A moment bootstrap for the extended Hubbard model on a two-dimensional net with 8-rings and three sites per cell at n = 2/3

Spin-½ electrons move on an infinite two-dimensional lattice with sites A, B and C in each cell. Each cell's bonds, with the far end's cell offset in brackets, are of three types:
  α: A–B, C–A(0,1)
  β: B–C
  γ: A–A(1,1)
Coordination numbers are 4 for A, and 2 for B and C.

  H = Σ_bonds [−t T_ij + V n_i n_j] + Σ_sites U d_i,

with T_ij = Σ_σ (c†_iσ c_jσ + h.c.), n_i = n_i↑ + n_i↓ and d_i = n_i↑ n_i↓. Here t = 1, V = 2 and U = 4. There are n = 2/3 electrons per site, or 2 per cell, and e is the ground-state energy per site. Which families of operators raise the lower bound on e most?

Bounds on e are rounded outwards (lower ones down, upper ones up). Gaps and percentages come from the rounded bounds.

For any operators O_a, the matrix ⟨O_a† O_b⟩ is positive semidefinite. The expectation values (moments) of a ground state averaged over the symmetries of H obey this. So the least energy of all symmetric moments that do, and that have the given density, is a lower bound, which a sum of squares certifies. Sites are named by position, so B10 is site B of cell (1,0). The equations of motion
  [c↑(A11), H] = −[c↑(A00) + c↑(C10) + c↑(B11) + c↑(A22)] + 4 n↓(A11) c↑(A11) + 2 [n(A00) + n(C10) + n(B11) + n(A22)] c↑(A11),
  [c↑(B00), H] = −[c↑(A00) + c↑(C00)] + 4 n↓(B00) c↑(B00) + 2 [n(A00) + n(C00)] c↑(B00)
suggest which O to try.

Positive density matrices on single bonds, kept throughout, give e ≥ −1.0164. At that optimum the amplitudes g = ⟨c†_i↑ c_j↑⟩ around site A have Σg² = 2 × 0.3309² + 2 × 0.3257² ≈ 0.431, above Pauli's limit ⟨n↑⟩(1 − ⟨n↑⟩) = 0.333 × 0.667 ≈ 0.222. Operators are taken from windows: those of radius 0 to 3, counted in bonds, around the site B00 hold 1, 3, 7 and 17 sites. Taking as O every c_i and c†_i in the largest window gives −0.5953. That optimum has Σg² = 2 × 0.254² + 2 × 0.169² ≈ 0.186. The site is empty, spin up, spin down or doubly occupied with probabilities 0.499, 0.1335, 0.1335 and 0.234, for which Cauchy–Schwarz allows 0.1335(√0.499 + √0.234)² ≈ 0.189. Adding b_iσ = (2n_i,−σ − 1)c_iσ gives −0.5623. With windows of radius 0, 1, 2 and 3 this bound is −1.0164, −0.9985, −0.6273 and −0.5623.

Upper bounds come from trial states. Uncorrelated sites, filled at random so as to minimize just the on-site terms, have energy 32/27. A Hartree–Fock state (local spins up to 0.23, hardly any net spin) gives e ≤ −0.0482. Separate strips holding 15/16 of the bonds, in matrix-product states of bond dimension 120, give e ≤ −0.0613. A gap is the distance from a lower bound to −0.0613, relative to the energy 32/27 + 0.0613 ≈ 1.2465 gained over the uncorrelated sites.

Each round now tries every remaining family and keeps the best. One-site operators fill the window of radius 3, and the others that of radius 2, which has 6 bonds. Here a pair i, j is a bond; a triple i, j, k is any three connected sites; l is two bonds from i; ñ_i = n_i − 1; S is the spin. Adjoints and all spin components are included. The 3-site ρ is the density matrix of the sites C00 A01 B01, A00 B00 C00, A00 B00 A11 and A00 A11 A22. A ground state also has ⟨[H, O]⟩ = 0, which is tried for number-conserving O of low degree whose equation needs no new moments. Trials above a size limit were skipped. Each entry is the rise of the rounded lower bound, in percent of the distance 0.5010 from −0.5623 to the upper bound, and 0 stands for anything under 0.05.
family | new moments at first | round 1 | round 2 | round 3 | round 4 | round 5 | round 6
{n_i, n_i², S_i, c†_i c_j} | 262 | 28.6 | 8.6 | 0.4 | 0.7 | 1.0 | 0.6
{c_i c_i, c_i c_j} | 80 | 1.8 | 0 | 0.1 | 0 | 0 | 0
ñ_i c_j | 163 | 37.1 | kept | kept | kept | kept | kept
S_i c_j | 182 | 2.0 | 12.0 | 4.3 | kept | kept | kept
c†_i c_j c_j | 161 | 1.6 | 1.3 | 1.6 | 2.0 | 1.8 | kept
S_i S_j | 23 | 0 | 0 | 0 | 0 | 0 | 0
{c†_i b_j, b†_i b_j} | 220 | 0.1 | 0 | 0 | 0 | 0 | 0
S_i b_j | 182 | 0.7 | 1.7 | 1.0 | 1.6 | 0.7 | 0.5
c†_i c_j c_k | 820 | 0 | 14.1 | not tried | not tried | not tried | not tried
c†_i c_l | 57 | 0 | 0 | 0 | 0 | 0 | 0
ñ_i c_l | 228 | 0 | 16.9 | kept | kept | kept | kept
S_i c_l | 254 | 0 | 0.1 | 0.5 | 1.8 | 1.2 | not tried
3-site ρ | 242 | 34.0 | 14.6 | 4.0 | 2.1 | kept | kept
⟨[H, O]⟩ = 0 | 0 | no equations | 1.2 | 0.4 | 0.4 | 0.4 | 0.4
Once ñ_i c_j is in, the gain from ñ_i c_l grows from 0% to 16.9%. Once ñ_i c_j is in, the gain from c†_i c_j c_k grows from 0% to 14.1%. Most of what {n_i, n_i², S_i, c†_i c_j} offered in round 1 is also supplied by ñ_i c_j.

In the ladder each row adds to those above it. The last columns are some uncertified means at one optimum. Sums and limits use their unrounded values.
added | moments | largest matrix | seconds for this solve alone | lower bound | gap | d_i on A | T_ij on α | n_i n_j on α | n_i n_j on β | T_ij on γ | Σg² | its Cauchy–Schwarz limit
bonds only | 30 | 4 | <0.1 | −1.0164 | 77% | 0.107 | 1.324 | 0.146 | 0.174 | 1.303 | 0.431 | 0.222
c_i | 60 | 17 | <0.1 | −0.5953 | 43% | 0.234 | 1.015 | 0.077 | 0.152 | 0.675 | 0.186 | 0.189
b_i | 134 | 34 | <0.1 | −0.5623 | 40% | 0.099 | 0.948 | 0.117 | 0.218 | 0.572 | 0.153 | 0.211
ñ_i c_j | 297 | 46 | 0.2 | −0.3765 | 25% | 0.074 | 0.799 | 0.140 | 0.290 | 0.560 | 0.119 | 0.196
ñ_i c_l | 558 | 62 | 0.4 | −0.2917 | 18% | 0.056 | 0.793 | 0.180 | 0.357 | 0.477 | 0.107 | 0.188
S_i c_j | 826 | 74 | 0.8 | −0.2700 | 17% | 0.056 | 0.796 | 0.177 | 0.358 | 0.463 | 0.106 | 0.185
3-site ρ | 974 | 74 | 1 | −0.2593 | 16% | 0.055 | 0.800 | 0.185 | 0.366 | 0.466 | 0.107 | 0.185
c†_i c_j c_j | 1217 | 86 | 2 | −0.2502 | 15% | 0.055 | 0.799 | 0.187 | 0.368 | 0.460 | 0.106 | 0.184
{n_i, n_i², S_i, c†_i c_j} | 1416 | 86 | 2 | −0.2474 | 15% | 0.056 | 0.800 | 0.186 | 0.373 | 0.462 | 0.107 | 0.183

From the bound −0.2474 after round 6, leaving out c_i costs 0.1061; ñ_i c_j costs 0.0537; ñ_i c_l costs 0.0206; b_i costs 0.0201; S_i c_j costs 0.0120; 3-site ρ costs 0.0087; c†_i c_j c_j costs 0.0070; {n_i, n_i², S_i, c†_i c_j} costs 0.0028.

The gap 0.1861 of the best bound splits among the terms of H by the difference of their uncertified means:
term | coefficient per site | mean in the bound | in the best trial state | part of the gap
d_i on A | 4/3 | 0.056 | 0.038 | −0.024
d_i on B and C | 8/3 | 0.080 | 0.084 | 0.011
T_ij on α bonds | −2/3 | 0.800 | 0.657 | 0.095
n_i n_j on α bonds | 4/3 | 0.186 | 0.164 | −0.029
T_ij on β bonds | −1/3 | 1.220 | 1.232 | −0.004
n_i n_j on β bonds | 2/3 | 0.373 | 0.519 | 0.097
T_ij on γ bonds | −1/3 | 0.462 | 0.301 | 0.054
n_i n_j on γ bonds | 2/3 | 0.093 | 0.072 | −0.014

Result: −0.2474 ≤ e ≤ −0.0613, a gap of 15%. The best mean-field energy found, −0.0482, is too high by 0.0131 to 0.1992.